Bounds from concavity in the spinless t–V model on a chain with four-rings, hexagons and five sites per cell at n = 2/5

Spinless fermions move on an infinite one-dimensional lattice with sites A, B, C, D and E in each cell. Each cell's bonds, with the far end's cell offset in brackets, are of three types:
  α: A–B, A–C, B–D, C–D
  β: B–E, C–E
  γ: A–E(1), E–D(1)
Coordination numbers are 3 for A, B, C and D, and 4 for E.

  H = Σ_bonds [−t T_ij + V n_i n_j],

with T_ij = c†_i c_j + h.c. and n_i = c†_i c_i. Here t = 1 and V = 6. There are n = 2/5 fermions per site, or 2 per cell, and e is the ground-state energy per site. What do energy bounds at other values of V prove about w = ⟨∂H/∂V⟩ per site, in any ground state at V = 6?

Bounds on e and w are rounded outwards (lower ones down, upper ones up). Gaps come from the printed numbers.

Here w = 0.8⟨n_i n_j on α bonds⟩ + 0.4⟨n_i n_j on β bonds⟩ + 0.4⟨n_i n_j on γ bonds⟩, averaged over equivalent terms. The ground state at V = 6 is a trial state at any other V, so e(V) ≤ e(6) + (V − 6)w. A lower bound at a larger V therefore limits w from below, and one at a smaller V from above.

Lower bounds come from Anderson's argument. In a symmetry-averaged state equivalent terms have equal means, so one cell of H − μ Σ n_i has the same mean as any cluster operator h with the same total coefficient for each type of term. That mean is at least the lowest level of h over all particle numbers. The equivalent sites are A ~ D and B ~ C. The coefficients are optimized on the sites A0 B0 C0 D0 E0 E1, and then on A0 E0 A1 B1 C1 D1 E1 A2 B2 C2 D2 E2 D3, in 2 s a point. Sites are named by position, so B1 is site B of cell 1. Upper bounds are from matrix-product states of bond dimension up to 56. The gap between the two is given relative to the energy that the upper bound gains over uncorrelated sites, filled at random.

At V = 6, with sites numbered from 1 as listed, the coefficients on six sites, at μ = 1.89, round to
  h = −3.25(T_12 + T_13)/2 − 0.75(T_24 + T_34)/2 − 2(T_25 + T_35)/2 − 2 T_16 + 16.67(n_1 n_2 + n_1 n_3)/2 + 7.33(n_2 n_4 + n_3 n_4)/2 + 12(n_2 n_5 + n_3 n_5)/2 + 12 n_1 n_6 − 3.11 n_1 − 0.67 n_4 − 3.78(n_2 + n_3)/2 − 0.37 n_5 − 1.52 n_6.
With 0, 1, 2, … fermions the lowest levels are about 0.00, −5.66, −6.129, −6.130, 0.32, 12.21, 38.55. The proved minimum gives e ≥ [−6.1297 + 1.89 × 2]/5 ≥ −0.470.

At V = 12, the coefficients on six sites, at μ = 1.88, round to
  h = −3.44(T_12 + T_13)/2 − 0.56(T_24 + T_34)/2 − 2(T_25 + T_35)/2 − 2 T_16 + 30.86(n_1 n_2 + n_1 n_3)/2 + 17.14(n_2 n_4 + n_3 n_4)/2 + 24(n_2 n_5 + n_3 n_5)/2 + 24 n_1 n_6 − 3.11 n_1 − 0.65 n_4 − 3.76(n_2 + n_3)/2 − 0.32 n_5 − 1.56 n_6.
The levels are about 0.00, −5.761, −5.765, −5.769, 10.47, 34.39, 86.60. The proved minimum gives e ≥ [−5.7693 + 1.88 × 2]/5 ≥ −0.402.

The table's other lower bounds, including all those on 13 sites, come from separate certificates that are not shown. Unless stated otherwise, what follows uses the better lower bound in each row.
V | lower bound, 6 sites | lower bound, 13 sites | upper bound | uncorrelated sites | gap
0 | −0.831 | −0.715 | – | – | –
1.5 | −0.672 | −0.506 | – | – | –
3 | −0.568 | −0.398 | −0.344 | 0.768 | 4.9%
4.5 | −0.507 | −0.340 | – | – | –
6 | −0.470 | −0.306 | −0.253 | 1.536 | 3.0%
9 | −0.426 | −0.269 | – | – | –
12 | −0.402 | −0.250 | −0.186 | 3.072 | 2.0%
18 | −0.378 | −0.229 | – | – | –
24 | −0.366 | −0.218 | – | – | –

The chords from V = 6 are:
  to 0: w ≤ (−0.253 + 0.715)/6 ≤ 0.077
  to 1.5: w ≤ (−0.253 + 0.506)/4.5 ≤ 0.057
  to 3: w ≤ (−0.253 + 0.398)/3 ≤ 0.049
  to 4.5: w ≤ (−0.253 + 0.340)/1.5 ≤ 0.058
  to 9: w ≥ (−0.269 + 0.253)/3 ≥ −0.006
  to 12: w ≥ (−0.250 + 0.253)/6 ≥ 0.000
  to 18: w ≥ (−0.229 + 0.253)/12 ≥ 0.002
  to 24: w ≥ (−0.218 + 0.253)/18 ≥ 0.001
So 0.002 ≤ w ≤ 0.049, from V = 18 and 3. The trial state has 0.019 (uncertified). With six sites the range is −0.007 to 0.094. The short chord to 9 is not the best, and over so small a step the gap 0.053 amounts to 0.018 in w.

At V = 3 the best chords go to 6 and 1.5: w ≥ (−0.306 + 0.344)/3 ≥ 0.012 and w ≤ (−0.344 + 0.506)/1.5 ≤ 0.108, against 0.049 in the trial state.
At V = 12 the best chords go to 24 and 6: w ≥ (−0.218 + 0.186)/12 ≥ −0.003 and w ≤ (−0.186 + 0.306)/6 ≤ 0.020, against 0.005 in the trial state.
These two ranges overlap, so they do not prove that w changes at all. Concavity also fills in the table: e(7.5) is at least the average of −0.306 and −0.269, so at least −0.288, and at most −0.253 + 1.5 × (0.049) ≤ −0.179.